Forces and potentials from energy bounds for ¹Σ⁺ and ³Σ⁺ in LiHeH₂⁵⁺ (line with spacings R, 2R/3 and R, R = 1.25 bohr)

Two electrons move in the continuum around fixed nuclei: He, H(1), Li and H(2) lie on a line in that order, with spacings R, 2R/3 and R, where R = 1.25. In atomic units Ĥ = h₁ + h₂ + 1/r₁₂, with h = −∇²/2 − 2/r_He − 1/r_H(1) − 3/r_Li − 1/r_H(2). Energies omit the nuclear repulsion, 3/0.8333 + 2/1.25 + 3/1.25 + 1/2.0833 + 6/2.0833 + 2/3.3333 ≈ 11.560. The point group is C∞v, of whose rotations about the z axis only multiples of 45° are used to sort the states. In each of the sectors ¹Σ⁺ (totally symmetric) and ³Σ⁺, the levels are E₀ ≤ E₁ ≤ …, with each multiplet counted once. What does an enclosure of E₀ prove about the exact state?

Bounds are rounded outwards (lower ones and ρ down, upper ones up), and the factor 2λ + 2c − s is rounded up. Relative widths come from the printed numbers.

Certified lower bounds on the levels of h include −7.491 (1σ), −4.820 (2σ), −3.743 (3σ) and −3.167 (4σ). Their sums bound the levels of Ĥ, as the repulsion is positive. Bazley's projection, 1/r₁₂ ≥ (Q r₁₂ Q)⁻¹ with Q spanned by the pairs of 26 orbitals, restores part of it:

sector | some low configurations without repulsion | Bazley's E₀ ≥ | Bazley's E₁ ≥
¹Σ⁺ | (1σ)² −14.982, 1σ 2σ −12.311, 1σ 3σ −11.234 | −13.391 | −11.624
³Σ⁺ | 1σ 2σ −12.311, 1σ 3σ −11.234, 1σ 4σ −10.658 | −11.696 | −10.488

A normalized ψ of K correlated Gaussians has λ = ⟨Ĥ⟩ and r = (Ĥ − λ)ψ. Even with half its kinetic energy, h is certified to stay above −13.4. So with T the electrons' kinetic energy and any s > 0, Ĥ + c ≥ (T + s)/2 for c = 26.8 + s/2. Given ρ ≤ E₁ and μ ≥ ⟨r|(Ĥ + c)⁻¹|r⟩, the weighted Temple inequality bounds λ − E₀ by ε = μ(ρ + c)/(ρ − λ). Where Bazley's bound on E₀ is closer, ε is the distance to that. The part χ of ψ orthogonal to the exact state lies above ρ and has ⟨χ|Ĥ − E₀|χ⟩ ≤ ε, so ‖χ‖² ≤ b = ε/(ρ − λ) and ⟨χ|T|χ⟩ ≤ τ = 2ε + (2λ + 2c − s)b. By hydrogen's inequality ⟨χ|1/r|χ⟩ ≤ ‖χ‖‖∇χ‖, its 1/r₁₂ is at most √(bτ), and its Σ1/r over both electrons twice that. For an operator A ≥ 0, √⟨A⟩ obeys the triangle inequality, so the exact mean lies between the two values (√⟨ψ|A|ψ⟩ ± √⟨χ|A|χ⟩)², once the larger is divided by 1 − b. Each step is rounded outwards, with μ covering the rounding of λ, and each ± has one more unit in its last digit for the rounding of the root before it.

¹Σ⁺ has ρ = −11.624, s = 5 and c = 29.3. Some smaller bases give:

K | λ | μ | ε | b | τ | √(T in ψ) ± √τ | exact T
32 | −13.2520 | 0.00393 | 0.0427 | 0.0263 | 0.799 | 2.729 ± 0.895 | [3, 14]
64 | −13.25343 | 0.000549 | 0.00596 | 0.00366 | 0.112 | 2.729 ± 0.336 | [5.7, 9.5]
128 | −13.253622 | 4.80×10⁻⁵ | 0.000521 | 0.000320 | 0.00972 | 2.7286 ± 0.0987 | [6.9, 8.0]

At K = 256 (63 s), λ = −13.2536387 and μ = 4.19×10⁻⁶. Rounding up, ε = 0.0000455, b = 0.0000455/1.6296387 = 2.80×10⁻⁵, τ = 2·0.0000455 + 27.10·2.80×10⁻⁵ = 0.000850 and √(bτ) = 0.000155.

A | mean in ψ | its root ± √(bound in χ) | exact mean | relative width
T | 7.44517 | 2.7286 ± 0.0293 | [7.28, 7.61] | 4.4%
1/r₁₂ | 1.57296 | 1.2542 ± 0.0126 | [1.541, 1.605] | 4.1%
Σ1/r_He | 1.03615 | 1.0179 ± 0.0178 | [1.000, 1.073] | 7.0%
Σ1/r_H(1) | 2.61072 | 1.6158 ± 0.0178 | [2.55, 2.67] | 4.6%
Σ1/r_Li | 5.35645 | 2.3144 ± 0.0178 | [5.27, 5.44] | 3.2%
Σ1/r_H(2) | 1.51938 | 1.2326 ± 0.0178 | [1.475, 1.564] | 5.9%

³Σ⁺ has ρ = −10.488, s = 5 and c = 29.3. Some smaller bases give:

K | λ | μ | ε | b | τ | √(T in ψ) ± √τ | exact T
32 | −11.681 | 0.00661 | 0.015 | 0.0126 | 0.412 | 2.592 ± 0.643 | [3.7, 10.6]
64 | −11.6836 | 0.000964 | 0.0124 | 0.0104 | 0.340 | 2.592 ± 0.585 | [4.0, 10.2]
128 | −11.68398 | 0.000106 | 0.00167 | 0.00140 | 0.0457 | 2.592 ± 0.215 | [5.6, 7.9]

At K = 256 (61 s), λ = −11.684023 and μ = 9.83×10⁻⁶. Rounding up, ε = 0.000155, b = 0.000155/1.196023 = 0.000130, τ = 2·0.000155 + 30.24·0.000130 = 0.00425 and √(bτ) = 0.000744.

A | mean in ψ | its root ± √(bound in χ) | exact mean | relative width
T | 6.71962 | 2.5922 ± 0.0653 | [6.38, 7.07] | 10%
1/r₁₂ | 0.59055 | 0.7685 ± 0.0274 | [0.549, 0.634] | 14%
Σ1/r_He | 2.29332 | 1.5144 ± 0.0387 | [2.17, 2.42] | 11%
Σ1/r_H(1) | 2.31569 | 1.5217 ± 0.0387 | [2.19, 2.44] | 11%
Σ1/r_Li | 3.64728 | 1.9098 ± 0.0387 | [3.50, 3.80] | 8.2%
Σ1/r_H(2) | 1.15004 | 1.0724 ± 0.0387 | [1.06, 1.24] | 16%

The total energy E is E₀ ∈ [λ − ε, λ] plus the centres' own 11.56. The virial theorem gives the force on a uniform stretch, −R dE/dR = E + ⟨T⟩:

state | E | E + ⟨T⟩ | dE/dR | the frame tends to
¹Σ⁺ | [−1.6937, −1.6936] | [5.5863, 5.9164] | [−4.74, −4.46] | expand
³Σ⁺ | [−0.1242, −0.1240] | [6.2558, 6.9460] | [−5.56, −5.00] | expand

The exact means are ordered as follows.
T: ³Σ⁺ < ¹Σ⁺
1/r₁₂: ³Σ⁺ < ¹Σ⁺
Σ1/r_He: ¹Σ⁺ < ³Σ⁺
Σ1/r_H(1): ³Σ⁺ < ¹Σ⁺
Σ1/r_Li: ³Σ⁺ < ¹Σ⁺
Σ1/r_H(2): ³Σ⁺ < ¹Σ⁺